Onsager's bound for 47 line charges in a round harmonic trap

47 classical line charges (or point vortices) move in a plane: 3 of kind A (charge q = 1, stiffness s = 1), 15 of kind B (charge q = 1, stiffness s = 3), 25 of kind C (charge q = 2, stiffness s = 6) and 4 of kind D (charge q = 2, stiffness s = 8). A pair at distance r has the energy −qq′ ln r, and the trap gives each particle qsρ²/2, where ρ is its distance from the centre. Enclose the lowest energy E₀.

Bounds are rounded outwards (lower ones down, upper ones up). Percentage gaps come from the printed bounds.

Onsager's idea is to smear each charge over a disc of radius a. By Newton's theorem that can only lower the repulsions, and it adds the self-energy q²(1/8 − ½ ln a). The result is a charged fluid, whose energy is convex in its density, so it can't lie below the fluid's equilibrium.

The fluid. A layer that encloses the charge y balances at ρ² = y/s, and adds (y/2)(1 − ln(y/s)) per unit charge, whose integral is y²(3/8 − ¼ ln(y/s)). Stiffer kinds lie inside, with empty gaps between them.
kind | y | ρ | energy
D | 0 to 8 | 0 to 1 | 24.00
C | 8 to 58 | 1.155 to 3.109 | −665.86
B | 58 to 73 | 4.397 to 4.933 | −1024.56
A | 73 to 76 | 8.544 to 8.718 | −369.99
The total is −2036.41.

Smearing also raises a particle's trap energy by (1/4)qsa². The two costs are least at a² = q/s, when the disc has the fluid's density, and then total q²(3/8 − ½ ln a). The table uses the unrounded a.
kind | a | cost each | cost in all
A | 1 | 0.375 | 1.13
B | 0.5774 | 0.64965 | 9.74
C | 0.5774 | 2.59861 | 64.97
D | 0.5 | 2.88629 | 11.55
Subtracting 87.39 gives E₀ ≥ −2123.80.

The best of 300 numerical descents gives −2123.80 ≤ E₀ ≤ −2118.33. Its particles lie at these ρ:
kind | fluid | crystal | 2a | median distance to the nearest particle of any kind
A | 8.54–8.72 | 3 at 8.60 | 2.00 | 4.21
B | 4.40–4.93 | 15 at 4.64–4.67 | 1.15 | 1.85
C | 1.15–3.11 | 10 at 1.64–1.74, 15 at 2.63–2.68 | 1.15 | 1.03
D | 0.00–1.00 | 4 at 0.61–0.62 | 1.00 | 0.87

Overlapping discs account for 1.3% of the gap (uncertified, from unrounded values): 40 CC pairs within 1.15, the closest at 0.96 (1.0%) and 4 DD pairs within 1.00, the closest at 0.87 (0.3%). The rest is the smeared crystal's energy above the fluid's. Relative to Σq² = 134, the gap is 4.1%. Other shapes, each at its best size, do no better:
smearing | lower bound | gap
hollow rings | −2130.3 | 8.9%
Gaussian clouds | −2126.39 | 6.0%
discs of one radius, 0.57 | −2124.29 | 4.4%